Size consistency of a 2-RDM bound: one C–N π bond and two lone pairs of formaldehyde beside hydrogen cyanide, 2.40 Å apart, far from one C–O σ bond and one lone pair of cyanic acid with its O–C bond stretched to 1.75 Å

A. Formaldehyde beside hydrogen cyanide, stacked in parallel 2.40 Å apart (atoms 1 to 4 are the first one's). Bond lengths in Å: C5–N 1.14. We keep 6 electrons in 4 atom-centred combinations of RHF/6-31G orbitals, and freeze the other 24. They are 1 = sp(N), 2 = p(C5), 3 = p(N), 4 = p(O).

B. Cyanic acid (CHNO, SMILES OC#N), with its O–C bond stretched from 1.28 to 1.75 Å. We keep 4 electrons in 3 atom-centred combinations of RHF/cc-pVDZ orbitals, and freeze the other 18. They are 5 = sp(O→C), 6 = sp(C→O), 7 = p(O).

H = Σ h_pq E_pq + ½ Σ (pq|rs)(E_pq E_rs − δ_qr E_ps), where E_pq = a_p†a_q + b_p†b_q, and a and b annihilate up and down electrons. Our bounds are for this finite model, defined by these rounded integrals, with h_pq = h_qp, (pq|rs) = (qp|rs) = (rs|pq) and all others zero. All energies are in millihartree.
h11 = −2671, h22 = −1831, h33 = −2479, h44 = −2016, h55 = −2570, h66 = −1796, h77 = −2399, h23 = −169, h24 = −9, h56 = −209
(11|11) = 762, (11|22) = 319, (11|33) = 666, (11|44) = 180, (22|22) = 632, (22|33) = 373, (22|44) = 209, (33|33) = 756, (33|44) = 187, (44|44) = 752, (55|55) = 885, (55|66) = 428, (55|77) = 733, (66|66) = 760, (66|77) = 362, (77|77) = 773
(12|12) = 4, (13|13) = 96, (23|23) = 6, (56|56) = 11, (57|57) = 49, (67|67) = 4
(11|23) = −20, (11|24) = −1, (11|34) = 2, (22|23) = −7, (22|24) = −2, (22|34) = 1, (33|23) = −14, (33|24) = −1, (33|34) = 2, (44|24) = −4, (55|56) = −21, (66|56) = 9, (77|56) = −23
(12|13) = −10

A and B are so far apart that they don't interact, but we treat them as one system, with one electron removed, so N = 9. Does the error of a lower bound add over the two, and how cheaply can we bound the energy E of the lowest doublet to within 0.7, using no density matrix that covers a whole molecule? The variational 2-RDM (two-electron reduced density matrix) lower bound, or bootstrap, is a semidefinite program. Its unknowns are the one- and two-body moments (expectation values), and it minimizes ⟨H⟩ under conditions that the true state meets. The moments that it finds, the minimizer, need not be those of any state. They can be taken real, and averaged over spin rotations, the changes of orbitals' signs that leave H unchanged and a common phase of A's orbitals. For an open shell, averaging over rotations makes the program smaller but the bound weaker. We start with the sum rules ⟨N⟩ = 9, ⟨E_pq N⟩ = 9⟨E_pq⟩ and ⟨S²⟩ = ¾, and with ⟨O†O⟩ ≥ 0 for every O that removes two electrons (the P condition), adds two (Q) or moves one (G). At each step we try further conditions, going on to larger ones, up to a limit, if none gains much. We shortlist them by their results, and from that list keep the cheapest that meets the target, or else the cheapest that gains at least two thirds as much as the best.

For orbital 1, say, n1 = E11, m1 = 2 − n1, q1 = n1 − 1, S1 is its spin, and z1 and s1 project on zero and single occupation. A configuration lists the number of electrons in each orbital. The upper bound comes from a trial state, here the lowest doublet eigenvector, at −14372.52. Its main configurations, with their weights rounded down, are 2111112 39.1%, 2111202 10.8%, 2021112 9.4%, 2201112 9.2%, 2111022 7.9%, 2012112 5.6%. Numbers are computed in floating point unless they are called proved. Proved bounds are rounded outwards. Unproved energies and gains can be off by 1 in their last digit, as we round them so that they add up. Working uses the printed numbers, an expectation value given without working uses the unrounded moments, and a 0 may be a small number rounded.

The best way to share the electrons is A with 5 electrons and spin ½, at −8194.76, and B with 4 electrons and spin 0, at −6177.76. On each alone, P, Q and G leave gaps of 2.46 and 0.00, which add up to 2.46. H has no terms that link A and B, so equally good minimizers can differ in the moments that do, and a difference or violation there may cost no energy.

Step 1. P, Q and G give −14430.45, which leaves a gap of 57.93. We show a few of the moments, rounded, in units of 10⁻³. We mostly pick ones that differ a lot from the trial state's, or that a test below depends on.
moment | meaning | trial state | minimizer
m7 | holes in p(O) of B | 1 | 573
q4 | excess electrons in p(O) of A | 140 | 946
q6 | excess electrons in sp(C→O) of B | −49 | −168
s4 | p(O) of A singly occupied | 860 | 54
q5m7 | excess electrons in sp(O→C) of B times holes in p(O) of B | 1 | 261
E43 | an electron from p(N) of A to p(O) of A | 221 | 1
E31² | a pair from sp(N) of A to p(N) of A | −45 | −97
Against the trial state, the minimizer changes the terms of H that move no electrons by −179.6. Among the others, it saves most on moving a pair from sp(N) of A to p(N) of A (−5.0), then an electron from p(N) of A to p(O) of A (−2.4).

From the trial state to the minimizer, A's mean number of electrons goes 5.0000 → 5.5041, its variance 0.0000 → 0.0396 and its squared spin 0.7500 → 0.4032. A's energy changes by −286.36, and B's by +228.43.

At each step we separately build a bound on each molecule's own energy, and may reserve a numbered test for one of them, even if other kinds of test promise more. To find the other numbered tests, we scan thousands of simple inequalities at the minimizer, and pick a few that it breaks, favouring short ones with a large estimated gain.

(1) X = m7 − q5 − q6, or 4 less the electrons in molecule B, takes integer values, so X² ≥ X.
⟨X⟩ = ⟨m7 − q5 − q6⟩ = 573 − 237 − (−168) = 504
⟨X²⟩ = ⟨2 + m7 − s5 − s6 + 2 z7 + 2 q5q6 − 2 q5m7 − 2 q6m7⟩ = 2000 + 573 − 592 − 677 + 2(2) + 2(−314) − 2(261) − 2(−69) = 296
⟨½X(X − 1)⟩ = ½(296) − ½(504) = −104, which is impossible. The trial state gives 0.

(2) An odd number of electrons in sp(O→C) of B and sp(C→O) of B leaves a net spin. With Y = q5 + q6 − 2 m7 + 1 and T = S5 + S6, Y + 2Tz is odd, so its square is at least 1, and averaging over rotations gives 3Y² + 4T² ≥ 3.
⟨Y²⟩ = ⟨3 + 2 q5 + 2 q6 − s5 − s6 + 8 z7 + 2 q5q6 − 4 q5m7 − 4 q6m7⟩ = 3000 + 2(237) + 2(−168) − 592 − 677 + 8(2) + 2(−314) − 4(261) − 4(−69) = 489
⟨T²⟩ = ⟨¾ s5 + ¾ s6 + 2 S5·S6⟩ = ¾(592) + ¾(677) + 2(−454) ≈ 44
⟨3Y² + 4T² − 3⟩ = 3(489) + 4(44) − 3000 = −1357, which is impossible. The trial state gives 0.

(3) Let F be the part of H on molecule B.
Diagonalizing it for each number of electrons and spin that can occur there, and rounding down to eighths, shows that F is at least: (0, 0) 0, (1, ½) −2622.875, (2, 0) −4471.5, (2, 1) −4383.5, (3, ½) −5651.875, (3, 3/2) −5306, (4, 0) −6177.875, (4, 1) −5971.875, (5, ½) −5969.125, (6, 0) −5148.
With X = n5 + n6 + n7 − 3, it follows that F ≥ L = −5651.875 − 526 X. This is a subsystem constraint.
As plain numbers, the minimizer has ⟨F⟩ = −5949.33 and ⟨X⟩ = 0.4959, so ⟨F − L⟩ = −5949.33 + 5651.875 + 526(0.4959) ≈ −36.61, which is impossible. The trial state gives 0.12.

Erdahl's T1 condition is ⟨O†O + OO†⟩ ≥ 0 for any sum O of products of three annihilators. The three-body terms cancel. T2 is like T1, but for products of a creator followed by two annihilators. Braces limit O to some orbitals. Three sets in braces give the orbitals for each of O's three factors. Doublet or quartet limits O to that spin. We can ask that a few orbitals have a positive reduced density matrix, with only the electron numbers and spins that the other orbitals can complete. Its higher moments are new unknowns, shared with any other condition on those orbitals.
A condition's cost is its number of Lagrange multipliers: one for an equation or inequality, and r(r + 1)/2 for each spin block with r rows, which makes 3724 for P, Q and G. Its least eigenvalue is that of its matrix at the current minimizer, in the moments' units, with a row for each distinct product of operators. Its gain is the rise in the bound when we add it and solve again. A density matrix has a row for each allowed state. Higher moments are chosen to make the least eigenvalue as large as possible, even where kept conditions share them.
We usually include T1 or T2 on one whole molecule, drawn at random. To search for good orbitals for another condition, we estimate the gains of many choices, solve with up to three of the most promising, and list the best. Other candidates may just take the orbitals of a numbered test. In all we solve with 18 conditions, and list 10.
condition | cost | least eigenvalue | gain
(3) alone | 1 | – | 33.78
(1) alone | 1 | – | 49.14
(2) alone | 1 | – | 34.38
(1) for every choice of orbitals | 35 | – | 54.12
quartet T2 on {5,6,7} | 45 | −12 | 2.19
T2 on {2,3,4,5,6}†{5}{6} | 70 | −18 | 2.07
density matrix of {1,2,3} | 104 | −2.2 | 14.98
(2) for every choice of orbitals | 105 | – | 36.42
T1 on {1,2,3,4} | 220 | −32 | 19.03
T2 on {5,6,7} | 423 | −12 | 2.23
We keep (1) alone, and the gap falls to 8.79.

Step 2. The unit is now 10⁻⁴.
moment | meaning | trial state | minimizer
q4 | excess electrons in p(O) of A | 1401 | 3964
s4 | p(O) of A singly occupied | 8597 | 6035
q2q6 | excess electrons in p(C5) of A times excess electrons in sp(C→O) of B | 42 | 265
q4q6 | excess electrons in p(O) of A times excess electrons in sp(C→O) of B | −69 | −579
E31² | a pair from sp(N) of A to p(N) of A | −452 | −986

A's mean number of electrons goes 5.0000 → 5.0556, its variance 0.0000 → 0.0525 and its squared spin 0.7500 → 0.6523. A's energy changes by −38.595, and B's by +29.806.

(4) X = q4 + q5 + q6, the electrons in p(O) of A, sp(O→C) of B and sp(C→O) of B less 3, takes integer values, so X² ≥ X.
⟨X⟩ = ⟨q4 + q5 + q6⟩ = 3964 + 621 + (−516) = 4069
⟨X²⟩ = ⟨3 − s4 − s5 − s6 + 2 q4q5 + 2 q4q6 + 2 q5q6⟩ = 30000 − 6035 − 6684 − 6714 + 2(256) + 2(−579) + 2(−3206) = 3509
⟨½X(X − 1)⟩ = ½(3509) − ½(4069) = −280, which is impossible. The trial state gives 9.6.

(5) This tests the spins and occupations of p(C5) of A, sp(O→C) of B and sp(C→O) of B with the T2 operators u = E25a6 and v = E26a5, writing (u,v) for ⟨u†v + vu†⟩.
(u,u) = ⟨½ − ½ q2q5 − ½ q2q6 + ½ q5q6 − 2 S2·S5⟩ = 5000 − ½(−36) − ½(265) + ½(−3206) − 2(2) = 3278.5
(v,v) = ⟨½ − ½ q2q5 − ½ q2q6 + ½ q5q6 − 2 S2·S6⟩ = 5000 − ½(−36) − ½(265) + ½(−3206) − 2(36) = 3210.5
(u,v) = ⟨−¼ + ¼ q2q5 + ¼ q2q6 − ¼ q5q6 + S2·S5 + S2·S6 − S5·S6⟩ = −2500 + ¼(−36) + ¼(265) − ¼(−3206) + 2 + 36 − (−5016) ≈ 3413
For O = u − v, (O,O) = 3278.5 + 3210.5 − 2(3413) = −337, which is impossible. The trial state gives 21.2.

We solve with 14 conditions, and list 9.
condition | cost | least eigenvalue | gain
(4) alone | 1 | – | 2.57
(5) with any coefficients | 3 | −168 | 0.02
T2 on {1,2,3,4}†{5}{6} | 46 | −154 | 1.18
density matrix of {4,5,6} | 104 | −13 | 3.28
density matrix of {1,2,3} | 104 | −14 | 7.28
quartet T2 on {2,3}†{2,4,5,6}{3,4,5,6} | 210 | −54 | 0.21
T1 on {1,2,3,5} | 220 | −190 | 6.59
quartet T2 on {1,2,3,4} | 300 | −36 | 0.30
T2 on {5,6,7} | 423 | −67 | 0.40
We keep the density matrix of {1,2,3}, and the gap falls to 1.51.

Step 3.
moment | meaning | trial state | minimizer
m7 | holes in p(O) of B | 13 | 334
s6 | sp(C→O) of B singly occupied | 6745 | 6760
S2·S4 | spin correlation of p(C5) of A and p(O) of A | −172 | −422
E42 | an electron from p(C5) of A to p(O) of A | 2611 | 2798
E57² | a pair from p(O) of B to sp(O→C) of B | −189 | −319

A's mean number of electrons goes 5.0000 → 5.0321, its variance 0.0000 → 0.0311 and its squared spin 0.7500 → 0.7142. A's energy changes by −17.064, and B's by +15.558.

T2′ extends T2 by letting each of its two squares add its own single annihilators, on any of the same orbitals, to O.
(6) This tests the amplitude for moving a pair from p(O) of B to sp(O→C) of B with the T2′ operators u = q5a7, v = q6a7 and w = E75a5.
(u,u) = ⟨1 − s5⟩ = 10000 − 6748 = 3252
(v,v) = ⟨1 − s6⟩ = 10000 − 6760 = 3240
(w,w) = ⟨½ − ½ q5 − ½ s5 + ½ q5m7⟩ = 5000 − ½(481) − ½(6748) + ½(101) = 1436
(u,v) = ⟨q5q6⟩ = −3238
(u,w) = ⟨−E57²⟩ = 319
(v,w) = 0
For O = 6u + 6v − w, (O,O) = 36(3252) + 36(3240) + 1436 + 72(−3238) − 12(319) − 12(0) = −1816, which is impossible. The trial state gives 49.

We solve with 16 conditions, and list 9.
condition | cost | least eigenvalue | gain
(6) alone | 1 | – | 0.33
T1 on {5,6,7} | 37 | −68 | 0.74
T2 on {5,7}†{6}{5,6,7} | 65 | −74 | 0.54
quartet T2 on {5,7}†{4,6,7}{5,6,7} | 78 | −14 | 0.27
density matrix of {2,3,4} | 104 | −5.7 | 0.55
(6) for every choice of orbitals | 210 | – | 0.33
T1 on {1,2,3,5} | 220 | 0.08 | 0.00
quartet T2 on {4,5,6,7} | 300 | −52 | 0.32
T2 on {5,6,7} | 423 | −128 | 0.88
The last addition has cut the gain of T1 on {1,2,3,5} from 6.59 to 0.00. We keep T2 on {5,6,7}, and the gap falls to 0.63.

In place of our additions, the density matrices of {1,2,3,4} and {5,6,7} would treat each molecule exactly, cost 951 and leave 0.00. Since H conserves A's number of electrons, we could also fix it with further sum rules, and take the least of the bounds for all possible numbers. For those nearest the trial state's, P, Q and G alone then give −13437.77 for 4, −14375.03 for 5 and −14353.79 for 6.

Our three additions cost 528, and meet the target. Leaving out each addition in turn would lose 40.17, 7.76 and 0.88. For comparison, P, Q and G would leave 28.53 with all of T1 at a cost of 6958, or 46.36 with all of T2′ at a cost of 74781.

For the member of the multiplet with Sz = S, which S₊ annihilates, instead of the average over rotations, P, Q and G alone would cost 10675 and leave an energy gap of 46.21.

For the conditions that we kept, the Lagrange multipliers write H as a constant plus terms with nonnegative expectation values (a sum-of-squares certificate, too long to print). Rounding them and the trial state, checking in exact arithmetic and rounding the result outwards proves −14373.15 ≤ E ≤ −14372.51.
Evaluating the certificate in the trial state shows where the remaining gap is, rounded so as to add up: 0.02 in P, 0.05 in Q, 0.49 in G, 0.06 in the density matrix of {1,2,3} and 0.01 in T2 on {5,6,7}. The other condition has under 0.01.